Ising chain, with J₁, J₂, K, L and h

An infinite chain has spins σ = ±1. The energy is the sum over i of w = J₁σᵢ₋₁σᵢ + J₂σᵢ₋₂σᵢ + Kσᵢ₋₂σᵢ₋₁σᵢ + Lσᵢ₋₃σᵢ₋₂σᵢ₋₁σᵢ − hσᵢ. Bound the least energy per site, E₀, over all sequences, for (J₁, J₂, K, L, h) = (−3, 5, 3, 4, 2) and (6, 4, −5, 5, 9).

A sequence is a walk v → v′ on 8 states, the last three symbols, and w(x) is the cost of appending x. For any function u, u(v′) − u(v) telescopes, so E₀ ≥ min [w + u(v′) − u(v)] over all steps. Any cycle's mean cost is an upper bound, and the best u reaches the minimum mean cycle.

For (−3, 5, 3, 4, 2), no step is cheaper than appending + to +−+, so E₀ ≥ −3 − 5 − 3 − 4 − 2 = −17. Howard's policy iteration chooses one step p from each state, at first the cheapest. It keeps the best cycle, reroutes the states that miss it, and solves u(v) = w − (cycle mean) + u(v′) along p. The next round takes the steps of least w + u(v′). The table gives each round's p, after rerouting, and its u.

v | w(+) | w(−) | p₁ | u₁
+++ | 7 | −7 | − | 0
++− | −1 | 1 | + | 1/2
+−+ | −17 | 17 | + | −5
+−− | 3 | −3 | − | 8
−++ | −1 | 1 | + | 11/2
−+− | 7 | −7 | − | 15/2
−−+ | −9 | 9 | + | 3
−−− | −5 | 5 | + | 9/2

Round 1: repeating (−+++) gives E₀ ≤ −13/2. Take u = u₁. Then no excess Δ = w + u(v′) − u(v) + 13/2 is negative:

v | u | Δ(+) | Δ(−)
+++ | 0 | 27/2 | 0
++− | 1/2 | 0 | 15
+−+ | −5 | 0 | 36
+−− | 8 | 9/2 | 0
−++ | 11/2 | 0 | 5/2
−+− | 15/2 | 1 | 0
−−+ | 3 | 0 | 20
−−− | 9/2 | 0 | 23/2

Δ vanishes along ++− → +−+ → −++ → +++ → ++−, which repeats (+++−), so E₀ = (−K − 2L − h)/2 = −13/2. No other cycle ties. A cheapest fault, …(+++−) ++− (+++−)…, pays 5/2 on −++ → ++−. Now vary K alone. As E₀ is concave, certificates at the crossings and limits (not shown) prove the whole table.

a ground state | E₀ | range
(+−−) | (3K − 4)/3 | K ≤ −10/3
(+−−−) | (K − 6)/2 | −10/3 ≤ K ≤ −2
(+++−) | (−10 − K)/2 | −2 ≤ K ≤ 14/3
(++−) | (−8 − 3K)/3 | K ≥ 14/3

For (6, 4, −5, 5, 9), no step is cheaper than appending + to −−−, so E₀ ≥ −6 − 4 − 5 − 5 − 9 = −29.

v | w(+) | w(−) | p₁ | u₁
+++ | 1 | −1 | − | 0
++− | −11 | 11 | + | −6
+−+ | −7 | 7 | + | −2
+−− | −19 | 19 | + | −4
−++ | −9 | 9 | + | −2
−+− | −1 | 1 | + | 4
−−+ | 3 | −3 | − | 8
−−− | −29 | 29 | + | −14

Round 1: repeating (−+++) gives E₀ ≤ −7. Take u = u₁. Then no excess Δ = w + u(v′) − u(v) + 7 is negative:

v | u | Δ(+) | Δ(−)
+++ | 0 | 8 | 0
++− | −6 | 0 | 20
+−+ | −2 | 0 | 20
+−− | −4 | 0 | 16
−++ | −2 | 0 | 12
−+− | 4 | 0 | 0
−−+ | 8 | 0 | 0
−−− | −14 | 0 | 36

Δ vanishes along +−− → −−+ → −+− → +−−, which repeats (+−−), so E₀ = (3K + h − J₁ − J₂ − L)/3 = −7. The only other such cycle, (+++−), shares no state with it, so there is no residual entropy. Now vary J₂ alone.

a ground state | E₀ | range
(+) | J₂ − 3 | J₂ ≤ −4
(+++−) | −7 | −4 ≤ J₂ ≤ 4
(+−−) | (−17 − J₂)/3 | 4 ≤ J₂ ≤ 16
(++−−) | 5 − J₂ | J₂ ≥ 16